Which solvable potential comes closest to a rounded cone?

In the continuum in three dimensions, H = −∇² + V(r) (ħ = 1, mass ½), with V(r) = 25√(1 + r²). With n radial nodes, bound the levels (n = 0, ℓ = 0), (n = 0, ℓ = 1), (n = 1, ℓ = 0) and (n = 1, ℓ = 1) by pointwise comparison with solvable potentials. Errors, in brackets, are relative to the kinetic energy.

Bounds are rounded outwards (lower ones down, upper ones up). Errors and the gap come from the printed numbers.

Let U be V plus the centrifugal term. If U − W ≥ c everywhere, min–max puts each level above c plus W's level, and U − W ≤ c puts it below. Each c is proved in interval arithmetic, for rounded parameters. Only some of the forms tried are listed. On each side the last is the best, leaving aside any that barely improves on a simpler one. Errors are measured from the middle of the node count's interval.

For n = 0, ℓ = 0, U = 25√(1 + r²), and a validated node count gives 34.8622 < E < 34.8623, with a kinetic energy near 4.63.
- The Coulomb form, W = s(s − 1)/r² − b/r, has the level −b²/(2n + 2s)². With s = 1 and b = 3.65: W = −3.65/r and U − W ≥ 35.168, tightest at r ≈ 0.55. Adding −(3.65/2)² ≈ −3.331 gives E ≥ 31.83 (65%).
- The Pöschl–Teller form, W = α²s(s − 1)/sinh²(αr) − α²b(b + 1) sech²(αr), has the level −α²(b − s − 2n)² if b > s + 2n. With α = 0.49, s = 0.99 and b = 13.9: W = −0.00237699/sinh²(0.49r) − 49.727111 sech²(0.49r) and U − W ≥ 74.8295, tightest at r ≈ 0.93. Adding −(0.49·12.91)² ≈ −40.0170 gives E ≥ 34.812 (1.1%).
- From below, the search found no gain from moving s away from 1 in the Coulomb form.
- The oscillator form, W = s(s − 1)/r² + b²r², has the level b(4n + 2s + 1). With s = 1 and b = 3.21: W = 10.3041r² and U − W ≤ 25.468, tightest at r ≈ 0.69. Adding 3.21·3 ≈ 9.630 gives E ≤ 35.10 (5.1%).
- From above, the search found no gain from moving s away from 1 in the oscillator form.
The gap is 6.2%. This is how far the two best curves lie from U:
r | 0.17 | 0.36 | 0.61 | 0.93 | 1.3
probability inside r | 2% | 16% | 49% | 85% | 98%
Pöschl–Teller, below | 0.255 | 0.028 | 0.017 | 0.00006 | 0.152
oscillator, above | 0.407 | 0.233 | 0.018 | 0.240 | 1.879

For n = 0, ℓ = 1, U = 25√(1 + r²) + 2/r², and a validated node count gives 41.0221 < E < 41.0222, with a kinetic energy near 7.37.
- Coulomb, with s = 2 and b = 10.1: W = 2/r² − 10.1/r and U − W ≥ 44.64, tightest at r ≈ 0.80. Adding −(10.1/4)² ≈ −6.376 gives E ≥ 38.26 (37%).
- Pöschl–Teller, with α = 0.43, s = 1.98 and b = 17.6: W = 0.35877996/sinh²(0.43r) − 60.528864 sech²(0.43r) and U − W ≥ 86.1006, tightest at r ≈ 1.2. Adding −(0.43·15.62)² ≈ −45.1127 gives E ≥ 40.987 (0.48%).
- Oscillator, with s = 2 and b = 3.05: W = 2/r² + 9.3025r² and U − W ≤ 26.1, tightest at r ≈ 0.90. Adding 3.05·5 ≈ 15.250 gives E ≤ 41.35 (4.4%).

For n = 1, ℓ = 0, U = 25√(1 + r²), and a validated node count gives 46.5180 < E < 46.5181, with a kinetic energy near 9.60.
- Pöschl–Teller, with α = 0.44, s = 0.99 and b = 17: W = −0.00191664/sinh²(0.44r) − 59.2416 sech²(0.44r) and U − W ≥ 84.4251, tightest at r ≈ 0.35 and 1.3. Adding −(0.44·14.01)² ≈ −37.9998 gives E ≥ 46.425 (0.97%).
- Oscillator, with s = 1 and b = 2.91: W = 8.4681r² and U − W ≤ 26.92, tightest at r ≈ 1.1. Adding 2.91·7 ≈ 20.370 gives E ≤ 47.29 (8.0%).

For n = 1, ℓ = 1, U = 25√(1 + r²) + 2/r², and a validated node count gives 51.9944 < E < 51.9945, with a kinetic energy near 11.9.
- Coulomb, with s = 2 and b = 17.9: W = 2/r² − 17.9/r and U − W ≥ 53.25, tightest at r ≈ 1.0. Adding −(17.9/6)² ≈ −8.90 gives E ≥ 44.3 (65%).
- Pöschl–Teller, with α = 0.39, s = 1.99 and b = 21.1: W = 0.29965221/sinh²(0.39r) − 70.925751 sech²(0.39r) and U − W ≥ 96.4381, tightest at r ≈ 0.40 and 1.6. Adding −(0.39·17.11)² ≈ −44.5276 gives E ≥ 51.910 (0.71%).
- Oscillator, with s = 2 and b = 2.78: W = 2/r² + 7.7284r² and U − W ≤ 27.947, tightest at r ≈ 1.3. Adding 2.78·9 ≈ 25.020 gives E ≤ 52.97 (8.2%).
- The trigonometric Rosen–Morse form, W = s(s − 1)α²/sin²(αr) − bα cot(αr), has the level −b²/(2n + 2s)² + α²(n + s)² inside a wall at π/α. With α = 1.1, s = 2.82 and b = 14.1: W = 6.210204/sin²(1.1r) − 15.51 cot(1.1r) and U − W ≤ 38.544, tightest at r ≈ 0.48 and 1.6. Adding 4.202² − (14.1/7.64)² ≈ 14.251 gives E ≤ 52.80 (6.8%).

By these comparisons, the step from (n = 0, ℓ = 1) up to (n = 1, ℓ = 0) is between 5.0 and 6.4, which proves their order.